Is there a bond in the 4fσ state of an electron and the charges 0.8 and 0.6?

An electron in ℝ³ has H = −½Δ − 0.8/r_A − 0.6/r_B in atomic units, with A and B fixed R apart. In ξ = (r_A+r_B)/R and η = (r_B−r_A)/R, the level that becomes 4f in the united atom, 4fσ, has axial angular momentum m = 0, no node in ξ and 3 nodes in η. With its energy E(R), does W = E + 0.48/R have a well, or dip under its limit at infinite R?

Bounds are rounded outwards (lower ones down, upper ones up), with the well's depth rounded down and distances after "good to" up. The percentage comes from the printed numbers.

1sσ, 2pσ, 3dσ and 4fσ never cross, so at large R they end at −8/25 (n = 1 on A), −9/50 (n = 1 on B), −2/25 (n = 2 on A) and −9/200 (n = 2 on B), 4fσ with parabolic numbers n₁ = 0, n₂ = 1. There W ≈ −0.04500 − 8/(25R) − 4/R² − 40/(3R³) (uncertified), which attracts at long range through the charges 0.8 and −0.4 of the fragments.

With E = −2p²/R², 2r_Ar_B(H−E) is the sum of X = −∂(ξ²−1)∂ + p²(ξ²−1) − 1.4Rξ on ξ > 1 and Y = −∂(1−η²)∂ + p²(1−η²) − 0.2Rη on |η| < 1. X's lowest eigenvalue α and Y's fourth β grow with p and cancel at the level, so 4fσ lies above a trial energy exactly when α + β > 0 there. On Laguerre and Legendre series, X and Y are diagonal plus a sum of squares. Dropping the squares beyond a cut gives exact floors under α and β, and zeroing the coefficients beyond it gives ceilings.
An uncertified scan of the curve suggests three distances, and their energies the trial value W = −0.0665, where p² = 0.24R + 0.03325R²:
R = 15, p² ≈ 11.081: α ≥ −17.0 and β ≥ 17.8, so α + β ≥ 0.8.
R = 20, p² ≈ 18.100: α ≤ −22.1 and β ≤ 22.0, so α + β ≤ −0.1.
R = 25, p² ≈ 26.781: α ≥ −27.35 and β ≥ 27.56, so α + β ≥ 0.21.
So W is under −0.0665 at 20 but above it at 15 and 25, and has a minimum between. Shorter cuts at N Laguerre and L Legendre terms show how many that takes:
N | L | W(15) ≥ | W(20) ≤ | W(25) ≥ | well? | time
2 | 5 | −0.0808 | −0.0623 | −0.0973 | undecided | 8 ms
2 | 7 | −0.0600 | −0.0670 | −0.0687 | undecided | 8 ms
2 | 9 | −0.0594 | −0.0672 | −0.0660 | yes | 8 ms
3 | 11 | −0.0589 | −0.0672 | −0.0658 | yes | 8 ms

Closer triples narrow it. W(21) is at least 0.00016 under W(20) and 0.00013 under W(22). W(21) is at least 6.0×10⁻⁶ under W(20.8) and 5.7×10⁻⁶ under W(21.2). W(21) is at least 6.4×10⁻⁸ under W(20.98) and 5.4×10⁻⁸ under W(21.02). So a minimum lies within 0.02 of 21, where W ≤ −0.0674.

Here are more enclosures along 4fσ. The kinetic energy T, and W's slope, which the virial theorem gives as −(W+T)/R from unrounded values, are uncertified.
R | E | W + 9/200 | T | slope
13 | [−0.0868, −0.0867] | [−0.0049, −0.0047] | 0.122 | −0.0056
17 | [−0.0924, −0.0923] | [−0.0192, −0.0190] | 0.0963 | −0.0019
21 | [−0.0903, −0.0902] | [−0.0225, −0.0223] | 0.0674 | −3×10⁻⁷
26 | [−0.0835, −0.0834] | [−0.0201, −0.0199] | 0.0454 | 0.00075
34 | [−0.0733, −0.0732] | [−0.0142, −0.0140] | 0.0382 | 0.00062
53 | [−0.0618, −0.0617] | [−0.0078, −0.0076] | 0.0430 | 0.00018
80 | [−0.0557, −0.0556] | [−0.0047, −0.0046] | 0.0443 | 6.7×10⁻⁵

To cover the gaps between these points, note that the product RE falls as R grows, with slope −T. So a floor under E at R keeps W ≥ −0.085 inwards as far as (RE + 0.48)/(−0.085):
E(80) ≥ −0.0557 gives RW ≥ −3.976, good to 47.
E(47) ≥ −0.0642 gives RW ≥ −2.5374, good to 30.
E(30) ≥ −0.0779 gives RW ≥ −1.857, good to 21.9.
E(21.9) ≥ −0.0893 gives RW ≥ −1.47567, good to 17.4.
E(17.4) ≥ −0.0925 gives RW ≥ −1.1295, good to 13.3.
E(13.3) ≥ −0.0876 gives RW ≥ −0.68508, good to 8.1.
E(8.1) ≥ −0.0699 gives RW ≥ −0.08619, good to 1.1.
E(1.1) ≥ −0.0614 gives RW ≥ 0.41246, good to 0.
That is 8 steps. W ≥ −0.071 takes 16 steps (0.1 s). W ≥ −0.068 takes 38 steps (0.2 s).

So the least W for R ≤ 80 is in [−0.068, −0.0674], a gap of 2.7% of the depth 0.0224 that comes next. 4fσ is bound by at least 0.0224 hartree (0.60 eV) against −9/200. Multiplying both charges by t, at R/t, multiplies E by t² and the repulsion by t³, so it stays bound for t < 1 + 0.0224×21/0.48, which is at least 1.98.